The one-dimensional soft-Coulomb model of [He–H–He–H]²⁺

Four electrons on a continuous line repel by w(r) = 1/√(r² + 1), in atomic units. Fixed nuclei of charges 2, 1, 2 and 1 at x = −3.75, −1.25, 1.25 and 3.75 attract each with v(x) = −2/√((x + 3.75)² + 1) − 1/√((x + 1.25)² + 1) − 2/√((x − 1.25)² + 1) − 1/√((x − 3.75)² + 1). E is the lowest singlet, and E′ the lowest triplet. Nuclear repulsion is not included.

Bounds, including those on v, orbital energies and Onsager's cost, are rounded outwards (lower ones down, upper ones up). Gaps and the percentage recovered come from the printed numbers.

Cutting the line at ±12 with Neumann conditions can only lower E, and v ≥ −0.548 outside. With one, two, three or four electrons out there, their repulsion dropped and the rest bounded as below, the energy is at least −6.763 − 0.548 = −7.311, −4.987 − 2 × 0.548 = −6.083, −2.721 − 3 × 0.548 = −4.365 or −4 × 0.548 = −2.192. So a lower bound for |x| < 12 holds on the whole line, up to −7.311.

At the nuclei, v(−3.75) = −2 − 1/√7.25 − 2/√26 − 1/√57.25 = −2.896, v(−1.25) = −2/√7.25 − 1 − 2/√7.25 − 1/√26 = −2.682, v(1.25) = −2/√26 − 1/√7.25 − 2 − 1/√7.25 = −3.135 and v(3.75) = −2/√57.25 − 1/√26 − 2/√7.25 − 1 = −2.203. Inside the cuts, orbitals 1 to 6 have energies of at least −2.721, −2.513, −2.199, −1.885, −1.554, −1.251. Dropping w gives E ≥ −2 × 2.721 − 2 × 2.513 = −10.468.

Onsager: w is positive definite, so the four electrons with countercharges 1.2, 0.8, 1.2 and 0.5 at −3.75, −1.25, 1.25 and 3.75 have energy ≥ 0, self-terms included. In place of their repulsion, v becomes −0.8/√((x + 3.75)² + 1) − 0.2/√((x + 1.25)² + 1) − 0.8/√((x − 1.25)² + 1) − 0.5/√((x − 3.75)² + 1), at a cost of ½(4 + 1.2² + 0.8² + 1.2² + 0.5²)w(0) + 2.52w(2.5) + 1.84w(5) + 0.6w(7.5) ≤ 5.262. The new levels inside the cuts give E ≥ −2 × 0.988 − 2 × 0.848 − 5.262 = −8.934, recovering 64% of w's effect (about 2.38).

A preliminary trial state gives E ≤ −8.08. Bazley's inequality w ≥ P[P(w + c)⁻¹P]⁻¹P − c holds for any projection P and shift c > 0. If P keeps the orbital products with energy under the cutoff −8.08 + 6c, all others stay at or above −8.08, and a finite matrix gives the bound. Projected singly, the pairs in the orbitals (1,1,2,2), even or odd under exchange, would trade means for harmonic means:
pair | number | ⟨w⟩ | 1/⟨1/(w + 0.02)⟩ − 0.02
(1,1) even | 1 | 0.659 | 0.549
(1,2) odd | 3 | 0.364 − 0.077 ≈ 0.287 | 0.253
(1,2) even | 1 | 0.364 + 0.077 ≈ 0.441 | 0.323
(2,2) even | 1 | 0.593 | 0.432
First order is about −10.468 + 0.659 + 3 × 0.287 + 0.441 + 0.593 ≈ −7.914. The cutoff −7.96 keeps 94 singlets and gives −8.106. The best trial state's main configurations in the first eight orbitals have these uncertified weights.
orbitals | energy | in that matrix's lowest state | in the best trial state
(1,1,2,2) | −2 × 2.721 − 2 × 2.513 = −10.468 | 0.7820 | 0.7758
(1,2,2,3) | −2.721 − 2 × 2.513 − 2.199 = −9.946 | 0.0802 | 0.0782
(1,1,2,4) | −2 × 2.721 − 2.513 − 1.885 = −9.840 | 0.0502 | 0.0513
(1,2,2,4) | −2.721 − 2 × 2.513 − 1.885 = −9.632 | 0.0303 | 0.0327
(1,1,2,3) | −2 × 2.721 − 2.513 − 2.199 = −10.154 | 0.0178 | 0.0157
(1,2,2,5) | −2.721 − 2 × 2.513 − 1.554 = −9.301 | 0.0077 | 0.0087
(1,1,2,6) | −2 × 2.721 − 2.513 − 1.251 = −9.206 | 0.0071 | 0.0078
all others | – | 0.0247 | 0.0298

Rayleigh–Ritz with walls at ±12 gives upper bounds, and gaps are relative to w's effect, 2.38.
c | cutoff | Neumann states | lower | upper | gap | time
0.02 | −7.96 | 94 | −8.106 | −8.089 | 0.71% | 0.095 s
0.15 | −7.18 | 243 | −8.0983 | −8.0915 | 0.29% | 0.18 s
0.3 | −6.28 | 598 | −8.0953 | −8.0923 | 0.13% | 0.41 s
0.5 | −5.08 | 1581 | −8.0939 | −8.0926 | 0.055% | 2.2 s
At the fixed cutoff −6.28, c = 0.015 gives −8.0972, c = 0.15 gives −8.0960, c = 0.3 gives −8.0953 and c = 0.33 gives only the omitted states' −6.28 − 6 × 0.33 = −8.26. Altogether −8.0939 ≤ E ≤ −8.0926.

The same method encloses the other state.
state | bound without w (inside the cuts) | main orbitals and weight | lower | upper | minus E
lowest triplet | −10.154 | (1,1,2,3), 70% | −7.8666 | −7.8641 | [0.2260, 0.2298]

Moving the four nuclei gives:
spacings | nuclear repulsion | that plus E | E′ − E
1.5, 1.5, 1.5 | 6w(1.5) + 5w(3) + 2w(4.5) = 5.3432 | [−4.4240, −4.4199] | [0.3641, 0.3725]
2, 2, 2 | 6w(2) + 5w(4) + 2w(6) = 4.2248 | [−4.6018, −4.5985] | [0.2806, 0.2871]
2.5, 2.5, 2.5 | 6w(2.5) + 5w(5) + 2w(7.5) = 3.47325 | [−4.6207, −4.6193] | [0.2260, 0.2298]
3, 3, 3 | 6w(3) + 5w(6) + 2w(9) = 2.9402 | [−4.5914, −4.5863] | [0.1806, 0.1898]
4, 4, 4 | 6w(4) + 5w(8) + 2w(12) = 2.2415 | [−4.5076, −4.5014] | [0.1135, 0.1253]
So along this path the total has a local minimum between (2, 2, 2) and (3, 3, 3).